Sums of squares for a spin-½ chain with XZX, X and Z terms

Each site n ∈ ℤ has a spin ½, with Pauli matrices Xₙ, Yₙ, Zₙ, and

H = Σₙ [XₙZₙ₊₁Xₙ₊₂ + 0.25 Xₙ + 2 Zₙ].

Bound the ground-state energy per site, e, by writing H as a constant plus squares.

Bounds are rounded outwards (lower ones down, upper ones up). Gaps come from the printed numbers.

Term by term, e ≥ −3.25. Anticommuting terms do better: (X₁Z₂X₃ + 2Z₁)² = 5, which leaves 0.25X₁, so e ≥ −√5 − 0.25 ≥ −2.487.

A square A†A has a nonnegative mean, and a Pauli string's lies in [−1, 1]. Write ≃ for equality once summed over translates.
A = 2 + Z₁ + Z₃ + X₁Z₂X₃ has A†A = 7 + 4Z₁ + 4Z₃ + 2Z₁Z₃ + 4X₁Z₂X₃ ≃ 7 + 8Z₁ + 2Z₁Z₃ + 4X₁Z₂X₃.
B = Y₁ − 2iZ₁ + 2iZ₃ has B†B = 9 + 4X₁ − 8Z₁Z₃.
The summand of H is then ≃ 0.25 A†A + 0.0625 B†B − 2.3125, so e ≥ −2.3125.

A better choice:
C = 11X₃ − 10iY₃ − 2Z₃ + 5X₁Z₂ has C†C = 250 + 40X₃ + 220Z₃ + 110X₁Z₂X₃ − 20X₁Z₂Z₃ ≃ 250 + 40X₁ + 220Z₁ + 110X₁Z₂X₃ − 20X₁Z₂Z₃.
D = 5X₃ + 2Z₃ + 11X₁Z₂ − 10iY₁Z₂ has D†D = 250 + 220Z₁ + 110X₁Z₂X₃ + 44X₁Z₂Z₃.
The summand of H is then ≃ 0.00625 C†C + 0.00284 D†D − 2.2725 + 0.0002 Z₁ + 0.0001 X₁Z₂X₃ + 0.00004 X₁Z₂Z₃, so e ≥ −2.2725 − 0.0002 − 0.0001 − 0.00004 = −2.27284.

Matrix-product states of bond dimension χ give e ≤ −2.139 (χ = 2) and −2.1747 (χ = 4 to 32). From its unrounded means, the best has ⟨C†C⟩ = 11.34 and ⟨D†D⟩ = 9.555. With their weights these contribute 0.0709 + 0.0271 = 0.0980 to its excess of about 0.0981 over −2.27284, and the leftover strings the rest. The best product state found has −2.0801, which puts the correlation energy at about 0.0946. Gaps to −2.1747 below are fractions of that.

A semidefinite program finds the best squares built from all strings, of limited length, in a window of sites, with leftover terms of H bounded by their size:

most factors | most sites spanned | window | strings | e ≥ | gap | time
1 | 1 | 4 | 13 | −3.016 | 889% | 0.02 s
1 | 1 | 12 | 37 | −3.016 | 889% | 0.04 s
2 | 2 | 4 | 40 | −2.265 | 95% | 0.03 s
2 | 2 | 10 | 112 | −2.1839 | 9.7% | 0.5 s
2 | 3 | 6 | 100 | −2.194 | 20% | 0.3 s
3 | 3 | 4 | 112 | −2.265 | 95% | 0.1 s
3 | 3 | 6 | 208 | −2.194 | 20% | 2 s
2 | 3 | 10 | 184 | −2.1780 | 3.5% | 3 s

So −2.1780 ≤ e ≤ −2.1747. The lower bound comes from the row (2, 3, 10), by a separate certificate that is not printed. The row (2, 2, 10) falls from −2.1839 to −2.19301 when the squares may not use Xₙ anywhere, −2.191 without Yₙ, −2.186 without YₙYₙ₊₁, −2.186 without XₙYₙ₊₁, −2.186 without YₙXₙ₊₁, −2.1847 without ZₙXₙ₊₁, −2.1847 without XₙZₙ₊₁ and −2.1847 without XₙXₙ₊₁. Other strings, which it uses no more than these, were not tested.

uncertified mean | best row's optimum | trial state
XₙZₙ₊₁Xₙ₊₂ | −0.330 | −0.317
Xₙ | −0.329 | −0.341
Zₙ | −0.883 | −0.886
XₙZₙ₊₁Zₙ₊₂ | −0.230 | −0.241